Stability against breakup of a biexciton with hole masses 2 and 1 and electron masses 10 and 5

Four point charges move in continuous three-dimensional space, with H = Σ pᵢ²/2mᵢ + Σᵢ<ⱼ qᵢqⱼ/rᵢⱼ and ħ = 1. Particles 1 to 4 have charges −1, −1, +1, +1 and masses 10, 5, 2, 1. E is the bottom of the spectrum, at zero total momentum. Labels such as 13 name groups of particles. Is there a bound state, and by how much?

All bounds are rounded outwards (lower ones down, upper ones up), with T and the required −V rounded up. Percentages come from the printed numbers and, except the first trial function's, are rounded down.

By the HVZ theorem the continuum starts at the lowest breakup into two fragments. A trial energy proves binding only against lower bounds on those. A fragment with no attraction counts as 0, and a pair with attraction −g/r and ν = 1/mᵢ + 1/mⱼ has −g²/(2ν). Triples are bounded below by a verified local energy (Barta) or by their pairs. Upper bounds come from Gaussians or from their own breakups. Rounded outwards:
13: g = 1, ν = 0.6, energy [−0.83334, −0.83333]
14: g = 1, ν = 1.1, energy [−0.45455, −0.45454]
23: g = 1, ν = 0.7, energy [−0.71429, −0.71428]
24: g = 1, ν = 1.2, energy [−0.41667, −0.41666]
123: [−0.85019, −0.84553], at least 1.4% below its pair 13
124: [−0.47969, −0.47779], at least 5.1% below its pair 14
134: [−0.83481, −0.83333], not shown to be below its pair 13
234: [−0.71565, −0.71428], not shown to be below its pair 23

The breakups are:
fragments | their charges | energy
13 + 24 | 0, 0 | [−1.25001, −1.24999]
14 + 23 | 0, 0 | [−1.16884, −1.16882]
123 + 4 | −1, +1 | [−0.85019, −0.84553]
134 + 2 | +1, −1 | [−0.83481, −0.83333]
234 + 1 | +1, −1 | [−0.71565, −0.71428]
124 + 3 | −1, +1 | [−0.47969, −0.47779]
12 + 34 | −2, +2 | 0
The lowest is 13 + 24.

A first trial function is exp(−Σ aᵢⱼrᵢⱼ²), with a₁₃ = 0.78, a₁₄ = 0.0016, a₂₃ = 0.0039, a₂₄ = 0.20 and the rest zero. Its kinetic energy is (3/2)Σaν ≈ (3/2)(0.78 × 0.6 + 0.0016 × 1.1 + 0.0039 × 0.7 + 0.20 × 1.2) ≈ 1.069. Each ⟨1/r⟩ is √(8/(πΩ)), where Ω is the pair's resistance in a network of conductances aᵢⱼ: Ω₁₂ = 182.9, Ω₁₃ = 1.280, Ω₁₄ = 185.0, Ω₂₃ = 182.3, Ω₂₄ = 4.972, Ω₃₄ = 184.4. The potential energy is 0.1180 − 1.410 − 0.1173 − 0.1182 − 0.7157 + 0.1175 ≈ −2.126. The total, about −1.057, is 15% short of −1.25001.

Sums of such Gaussians, with every aᵢⱼ locally optimized as a random search adds terms, under a growing cap on their widths, give in ball arithmetic the upper bounds U. Margins are relative, and rounded down.
Gaussians | U | margin below −1.25001 | seconds
1 | −1.057 | −15.5% | 0.06
3 | −1.208 | −3.37% | 0.3
8 | −1.244 | −0.481% | 0.9
20 | −1.27142 | 1.71% | 1.9
60 | −1.28184 | 2.54% | 4.6
200 | −1.28308 | 2.64% | 17

U first passes −1.25001 with 20 Gaussians. The system is bound, by at least 0.0330. A separate splitting of H into triples gives E ≥ −1.4813, so the binding energy is at most 0.232.

In the last trial state (⟨1/r⟩ is rounded so as to raise the energy, and ⟨r⟩ is uncertified):
pairs | qᵢqⱼ | ⟨1/r⟩ | ⟨r⟩ | ⟨r⟩ of the pair alone
12 | +1 | 0.60191 | 2.10 | –
13 | −1 | 1.3976 | 1.15 | 0.900
14 | −1 | 0.65219 | 2.31 | 1.65
23 | −1 | 0.87446 | 1.89 | 1.05
24 | −1 | 0.76245 | 1.94 | 1.80
34 | +1 | 0.51864 | 2.57 | –
Its potential energy is thus V ≤ −2.5661, and its kinetic energy is found to be T ≤ 1.2325/m₁ + 0.67724/m₂ + 1.2923/m₃ + 0.37828/m₄. For other masses the same state, best dilated, gives E ≤ −V²/(4T). That proves binding if it's below each breakup whose fragments don't have opposite charges, since a 1/r tail binds any that do. For example:
change | T | E ≤ | those breakups ≥ | verdict
m₁ × 0.8 | 1.3140 | −1.2528 | −1.2167 (13 + 24) | bound
m₁ × 1.25 | 1.2585 | −1.3080 | −1.2788 (13 + 24) | bound
m₂ × 0.8 | 1.3170 | −1.2499 | −1.2334 (13 + 24) | bound
m₂ × 1.25 | 1.2561 | −1.3105 | −1.2644 (13 + 24) | bound
m₃ × 0.8 | 1.4447 | −1.1394 | −1.1064 (13 + 24) | bound
m₃ × 1.25 | 1.1539 | −1.4266 | −1.4167 (13 + 24) | bound
m₄ × 0.8 | 1.3777 | −1.1949 | −1.1782 (13 + 24) | bound
m₄ × 1.25 | 1.2075 | −1.3633 | −1.3334 (13 + 24) | bound
At the original masses it's enough that −V ≥ 2.5330 > √(4 × 1.2832 × 1.25001). The repulsions add up to at most 1.121 and can only raise thresholds, so they could all be 2.9% stronger.

Suppose that only one level of the trial state's symmetry lay below ρ = −1.25001, which isn't proved. With the state's variance of 0.0711 and ρ − U ≥ 0.0330, Temple's inequality would give E ≥ −1.283081 − 0.0711/0.0330 ≥ −3.44, no better than −1.4813. A further calculation, which weights the residual by the inverse kinetic energy (Lehmann and Goerisch), would give −1.28917. Without the hypothesis, this shows only that some level lies between that value and ρ.